A rational local energy for a well between two plateaus

(a) A particle on the line has H = −d²/dx² + V with V = 9 tanh³x + 20 tanh²x (ħ²/2m = 1). E₀ is its lowest energy. Bound E₀ by Barta's inequality, with a polynomial factor in the positive function, and by a trial state.
(b) As in (a), with V = 9 tanh³x + 60 tanh²x.

Bounds are rounded outwards (lower ones down, upper ones up). Gaps and percentages come from the rounded numbers as printed.

(a) Put t = tanh x ∈ (−1, 1), so that t′ = 1 − t² and V = 9t³ + 20t², which tends to 11 on the left and 29 on the right.

If ψ > 0 and U = Hψ/ψ, the energy of any gψ is ∫ψ²(g′² + Ug²), so E₀ ≥ inf U.

Take ψ = φ = e^(−x/4) sech³x. Then
  ψ′/φ = −3t − 1/4
  ψ″/φ = 12t² + 3t/2 − 47/16
  U = 9t³ + 8t² − 3t/2 + 47/16
  U − 17/6 = 9t³ + 8t² − 3t/2 + 5/48 = (t − 1/12)²(9t + 19/2) + (t/48 + 11/288) ≥ 0
so E₀ ≥ 17/6 > 2.8333.

Take ψ = (1 + 3t/5)φ with φ = e^(−4x/5) (sech x)^(33/10). Then
  ψ′/φ = −129t²/50 − 189t/50 − 1/5
  ψ″/φ = 6837t³/500 + 9159t²/500 − 369t/250 − 181/50
  U = (27t⁴/5 + 3663t³/500 + 841t²/500 + 369t/250 + 181/50)/(1 + 3t/5)
  (3t + 5)(U − 89/25) = 27t⁴ + 3663t³/100 + 841t²/100 − 33t/10 + 3/10 = 27(t² + 407t/600 − 1/12)² + (1089/8000)(t − 10/11)² + 1751t²/5000 ≥ 0
so E₀ ≥ 89/25 = 3.56.

Upper bound. The mean energy of any trial state is at least E₀. Take ψ = φ = e^(−x/3) (sech x)^(11/3), so that ψ′/φ = −11t/3 − 1/3. Averaging over the normalized φ², (n + 22/3)⟨tⁿ⁺¹⟩ = n⟨tⁿ⁻¹⟩ − (2/3)⟨tⁿ⟩, so ⟨t⟩ = −1/11, ⟨t²⟩ = 7/55 and ⟨t³⟩ = −1/35. Then
  kinetic = ⟨121t²/9 + 22t/9 + 1/9⟩ = 77/45 − 2/9 + 1/9 = 8/5
  potential = ⟨9t³ + 20t²⟩ = −9/35 + 28/11 = 881/385
and E₀ ≤ 8/5 + 881/385 = 1497/385 < 3.8884.

A more flexible state does better. Take ψ = (1 + 2t/3)φ with φ = e^(−x) (sech x)^(7/2), so that ψ′/φ = −3t² − 25t/6 − 1/3. Averaging over the normalized φ², (n + 7)⟨tⁿ⁺¹⟩ = n⟨tⁿ⁻¹⟩ − 2⟨tⁿ⟩, so ⟨t⟩ = −2/7, ⟨t²⟩ = 11/56, ⟨t³⟩ = −3/28, ⟨t⁴⟩ = 9/112 and ⟨t⁵⟩ = −3/56. Then
  norm = ⟨4t²/9 + 4t/3 + 1⟩ = 11/126 − 8/21 + 1 = 89/126
  kinetic = ⟨9t⁴ + 25t³ + 697t²/36 + 25t/9 + 1/9⟩ = 81/112 − 75/28 + 7667/2016 − 50/63 + 1/9 = 261/224
  potential = ⟨4t⁵ + 188t⁴/9 + 107t³/3 + 20t²⟩ = −3/14 + 47/28 − 107/28 + 55/14 = 11/7
and E₀ ≤ (261/224 + 11/7)/(89/126) = 5517/1424 < 3.8743.

So 3.5600 ≤ E₀ ≤ 3.8743, a gap of 8.1% of the zero-point energy. Numerically (uncertified) E₀ ≈ 3.86912. On the same scale the lower bounds 2.8333 and 3.5600 miss it by 27% and 8.0%, and the upper bounds 3.8884 and 3.8743 by 0.50% and 0.13%.

(b) Put t = tanh x ∈ (−1, 1), so that t′ = 1 − t² and V = 9t³ + 60t², which tends to 51 on the left and 69 on the right.

Take ψ = φ = (sech x)^(33/5). Then
  ψ′/φ = −33t/5
  ψ″/φ = 1254t²/25 − 33/5
  U = 9t³ + 246t²/25 + 33/5
  U − 33/5 = 9t³ + 246t²/25 = t²(9t + 246/25) ≥ 0
so E₀ ≥ 33/5 = 6.6.

Take ψ = (1 + 27t/50)φ with φ = e^(−3x/5) (sech x)^(69/10). Then
  ψ′/φ = −2133t²/500 − 903t/125 − 3/50
  ψ″/φ = 189837t³/5000 + 149073t²/2500 − 9459t/2500 − 1797/250
  U = (243t⁴/50 + 17163t³/5000 + 927t²/2500 + 9459t/2500 + 1797/250)/(1 + 27t/50)
  (27t + 50)(U − 359/50) = 243t⁴ + 17163t³/100 + 927t²/50 − 117t/25 + 2/5 = (t − 1/16)²[243(t + 4489/10800)² + 206377/240000] + (15247/65536 − 729t/6400) ≥ 0
so E₀ ≥ 359/50 = 7.18.

Upper bound. Take ψ = φ = e^(−x/12) (sech x)^(29/4), so that ψ′/φ = −29t/4 − 1/12. Averaging over the normalized φ², (n + 29/2)⟨tⁿ⁺¹⟩ = n⟨tⁿ⁻¹⟩ − (1/6)⟨tⁿ⟩, so ⟨t⟩ = −1/87, ⟨t²⟩ = 523/8091 and ⟨t³⟩ = −149/72819. Then
  kinetic = ⟨841t²/16 + 29t/24 + 1/144⟩ = 15167/4464 − 1/72 + 1/144 = 946/279
  potential = ⟨9t³ + 60t²⟩ = −149/8091 + 10460/2697 = 31231/8091
and E₀ ≤ 946/279 + 31231/8091 = 19555/2697 < 7.25065.

A more flexible state does better. Take ψ = (1 + 2t/5)φ with φ = e^(−x/2) (sech x)^(71/10), so that ψ′/φ = −81t²/25 − 73t/10 − 1/10. Averaging over the normalized φ², (n + 71/5)⟨tⁿ⁺¹⟩ = n⟨tⁿ⁻¹⟩ − ⟨tⁿ⟩, so ⟨t⟩ = −5/71, ⟨t²⟩ = 5/71, ⟨t³⟩ = −25/1917, ⟨t⁴⟩ = 25/1917 and ⟨t⁵⟩ = −625/174447. Then
  norm = ⟨4t²/25 + 4t/5 + 1⟩ = 4/355 − 4/71 + 1 = 339/355
  kinetic = ⟨6561t⁴/625 + 5913t³/125 + 26969t²/500 + 73t/50 + 1/100⟩ = 243/1775 − 219/355 + 26969/7100 − 73/710 + 1/100 = 11451/3550
  potential = ⟨36t⁵/25 + 84t⁴/5 + 57t³ + 60t²⟩ = −100/19383 + 140/639 − 475/639 + 300/71 = 214915/58149
and E₀ ≤ (11451/3550 + 214915/58149)/(339/355) < 7.24826.

So 7.18000 ≤ E₀ ≤ 7.24826, a gap of 0.94% of the zero-point energy. Numerically (uncertified) E₀ ≈ 7.247845. On the same scale the lower bounds 6.60000 and 7.18000 miss it by 8.9% and 0.94%, and the upper bounds 7.25065 and 7.24826 by 0.039% and 0.0057%.